How low can the lattice energy of rigid-ion CaCeN₂ be, over all crystal structures?

Ions are modelled as classical hard spheres with central point charges: Ca²⁺ of radius 1 Å, Ce⁴⁺ of radius 0.95 Å and N³⁻ of radius 1.45 Å. Two ions that don't overlap have the energy Z_i Z_j/r, with r in Å, so the unit is e²/(4πε₀ Å), about 14.4 eV. The radii only define a model, which needn't reproduce a real compound. Bound E₀, the infimum of the Ewald energy per formula unit over all periodic arrangements with the composition CaCeN₂, at any density and with any cell.

Bounds are rounded outwards (lower ones down, upper ones up). Gaps come from the printed bounds.

Onsager spreads each charge over its ion's surface. By Newton's theorem no pair energy changes, and the total with the self-energies Z²/(2R) is a nonnegative field energy. So E₀ ≥ −(4/1 + 16/0.95 + 18/1.45)/2 ≈ −(4 + 16.8421 + 12.4138)/2 ≥ −16.63. Shells of like sign may overlap, since that only lowers their repulsion. So the cations' shells can grow by δ if the anions' shrink by δ. The best δ solves 4/(1 + δ)² + 16/(0.95 + δ)² = 18/(1.45 − δ)², and δ = 0.28 gives E₀ ≥ −(4/1.28 + 16/1.23 + 18/1.17)/2 ≈ −(3.125 + 13.0081 + 15.3846)/2 ≥ −15.76.

The contact distances are Ca–Ca 2, Ca–Ce 1.95, Ca–N 2.45, Ce–Ce 1.9, Ce–N 2.4, N–N 2.9, and the radius ratios are 0.69 and 0.66. Each structure type (or its antitype) below has its free parameters tuned within a range and is shrunk until ions touch. Only the nearest shells are listed.
type | N around Ca | N around Ce | touching, to 0.5% | volume (Å³) | E, at most
α-NaFeO₂ (c/a = 4.48) | 6 at 2.45, 2 at 3.90 | 6 at 2.40, 2 at 4.00 | Ca–N, Ce–N | 56.8 | −13.471
γ-LiFeO₂ (c/a = 1.98) | 6 at 2.45–2.46, 8 at 4.22 | 2 at 2.40, 4 at 2.45 | Ca–N, Ce–N | 58.5 | −13.370
chalcopyrite (c/a = 2.1) | 4 at 2.45, 4 at 4.55 | 4 at 2.40, 4 at 4.57 | Ca–N, Ce–N | 87.7 | −12.647
The first is R-3m (hexagonal axes) with a = 3.527 and c/a = 4.482, Ca at (0, 0, 0), Ce at (0, 0, 1/2), N at (0, 0, 0.247).
The α-NaFeO₂ type lies 2.289 above the better smearing bound. No shells overlap in it, so all of that is field energy.

More generally, replace each pair energy by a smooth h_ij(r) that is no larger beyond contact. If the matrix of Fourier transforms ĥ_ij(k) is positive semidefinite, the sum of h over all pairs and self-pairs is a sum of squares over k, so E₀ ≥ −[h_CaCa(0) + h_CeCe(0) + 2h_NN(0)]/2. A semidefinite program takes h_ij as a Gaussian-smoothed pair energy plus a polynomial in r² times a Gaussian, and interval arithmetic verifies it. Its dual is the relaxed optimum, a set of neighbour shells (uncertified, and counted only above 0.02 neighbours) that no crystal need have. Gaps are relative to the best lattice energy found.
method | N touching Ca | N touching Ce | h_CaCa(0), h_CeCe(0), h_NN(0) | lower bound | gap | seconds (per Gaussian width)
ionic radii | – | – | 4.000, 16.842, 6.207 | −16.63 | 23% | –
shifted radii | – | – | 3.125, 13.008, 7.692 | −15.76 | 17% | –
degree 3 | 4.79 | 10.3 | 2.855, 11.903, 6.881 | −14.260 | 5.9% | 0.3
degree 7 | 4.54 | 9.44 | 2.808, 11.689, 6.824 | −14.073 | 4.5% | 0.6
degree 15 | 4.51 | 9.35 | 2.803, 11.667, 6.822 | −14.057 | 4.4% | 1.7
degree 23 | 4.51 | 9.35 | 2.803, 11.666, 6.821 | −14.056 | 4.3% | 2.7
So −14.056 ≤ E₀ ≤ −13.471.

nearest shells | relaxed optimum | α-NaFeO₂ type
Ca around Ca | 1.05 at 4.74, 7.84 at 6.01 | 6 at 3.53, 6 at 5.65
Ce around Ca | 5.01 at 3.24, 5.42 at 4.68 | 6 at 3.33, 6 at 4.85
N around Ca | 4.51 at 2.45, 13 at 4.68 | 6 at 2.45, 2 at 3.90
Ce around Ce | 8.04 at 3.18, 9.93 at 4.62 | 6 at 3.53, 6 at 5.65
N around Ce | 9.35 at 2.40, 27.1 at 4.62 | 6 at 2.40, 2 at 4.00
N around N | 10 at 3.06, 14.9 at 4.54 | 3 at 3.26, 3 at 3.41
Without the hard cores between like charges, the gap grows by less than a hundredth of itself.